Three proposed lower bounds for three attracting masses, 1, 3 and 5

In the 3D continuum (ħ = 1), three particles with masses 1, 3 and 5 have
H = p₁²/2 + p₂²/6 + p₃²/10 − 3/r₁₂ − 3/r₁₃ − 1/r₂₃.
E is the bottom of the spectrum at zero total momentum.
Test these claims.
(a) With reduced masses 3/4, 5/6 and 15/8, no pair can lie below its own ground state, so E ≥ −27/8 − 15/4 − 15/16.
(b) The local energy of exp(−9r₁₂/4 − 5r₁₃/2 − 15r₂₃/8) is −129/16 − (45/8)·cos θ₁ − (45/32)·cos θ₂ − (15/16)·cos θ₃, with θᵢ the angle at i. A triangle's cosines sum to at most 3/2, at 60°, so E ≥ −129/16 − (45/8 + 45/32 + 15/16)/2.
(c) Pair 13 has at least −15/4, and particle 2, with reduced mass 2, is bound best when the pair is one point, so E ≥ −15/4 − 2·4²/2.

Final and intermediate bounds are rounded outwards (lower ones down, upper ones up) unless marked otherwise, with their coefficients rounded in the safe direction. Gaps come from the printed bounds.

1. A trial state. Any state's mean energy bounds E from above. Put r₁₂ = x + y, r₁₃ = x + z, r₂₃ = y + z, with volume r₁₂r₁₃r₂₃ dx dy dz. For the weight exp(−αx − βy − γz), let Π = αβγ. In units of 1/Π³, the overlap (the integral of 1) is 2(α + β + γ)(αβ + αγ + βγ) − 4Π, and the integral of 1/r₁₂ is 2α²β² + (α + β + γ)Π. By parts, ψ = e^(−F) has ⟨p²⟩ = ⟨∇²F⟩/2. Take ψ = exp(−3r₁₂/2 − 2r₁₃ − 5r₂₃/2).
ψ² has (α, β, γ) = (7, 8, 9), Π = 504 and overlap 2·24·191 − 4·504 = 7152. 1/r₁₂ gives 2·56² + 12096 = 18368, 1/r₁₃ gives 2·63² + 12096 = 20034 and 1/r₂₃ gives 2·72² + 12096 = 22464.
Then p₁² gives (3/2)·18368 + 2·20034 = 67620, p₂² gives (3/2)·18368 + (5/2)·22464 = 83712 and p₃² gives 2·20034 + (5/2)·22464 = 96228. The kinetic energy is (1/2)·67620 + (1/6)·83712 + 0.1·96228 = 57384.8 and the net attraction is 3·18368 + 3·20034 + 22464 = 137670.
Multiplying the exponents by λ gives ⟨H⟩ ≤ 8.0237λ² − 19.249λ. At λ ≈ 1.200, E ≤ −19.249²/(4·8.0237) ≤ −11.54.

2. A bound that holds. Each of these momenta is conjugate to its pair's separation, and is squared using p₁ + p₂ + p₃ = 0:
k₁₂ = 0.57p₁ − 0.43p₂, k₁₂² = 0.57p₁² + 0.43p₂² − 0.2451p₃²
k₁₃ = 2p₁/3 − p₃/3, k₁₃² = 2p₁²/3 − 2p₂²/9 + p₃²/3
k₂₃ = p₂/2 − p₃/2, k₂₃² = −p₁²/4 + p₂²/2 + p₃²/2
The kinetic energy is at least 0.445k₁₂² + 0.42k₁₃² + 0.137k₂₃², term by term:
p₁²: 0.57·0.445 + (2/3)·0.42 − (1/4)·0.137 ≤ 1/2
p₂²: 0.43·0.445 − (2/9)·0.42 + (1/2)·0.137 ≤ 1/6
p₃²: −0.2451·0.445 + (1/3)·0.42 + (1/2)·0.137 ≤ 0.1
As ak² − g/r ≥ −g²/(4a), E ≥ −(9/0.445 + 9/0.42 + 1/0.137)/4 ≥ −12.24.

3. The claims.
(a) comes to −8.07 (rounded down), and is false: the trial state lies at least 3.47 below it. At zero total momentum the pairs' kinetic energies add up to the total only with the weights (mᵢ + mⱼ)/9, which are 4/9, 2/3 and 8/9.
(b) comes to about −12.05, which the bounds here don't decide. The argument fails. With unequal weights the equilateral triangle isn't the worst: the cosine terms reach 45/8 + 45/32 − 15/16 ≈ 6.094, not 3.984.
(c) comes to −19.75, and is sound. In Jacobi coordinates the kinetic energy has no cross term, and at fixed r₁₃ the outer part can be shared as 3 : 1 between two atoms.

Result: −12.24 ≤ E ≤ −11.54. Relative to the trial state's total binding, 11.54, the gaps are 6.1% (shared kinetic energy) and 71.1% (claim (c)).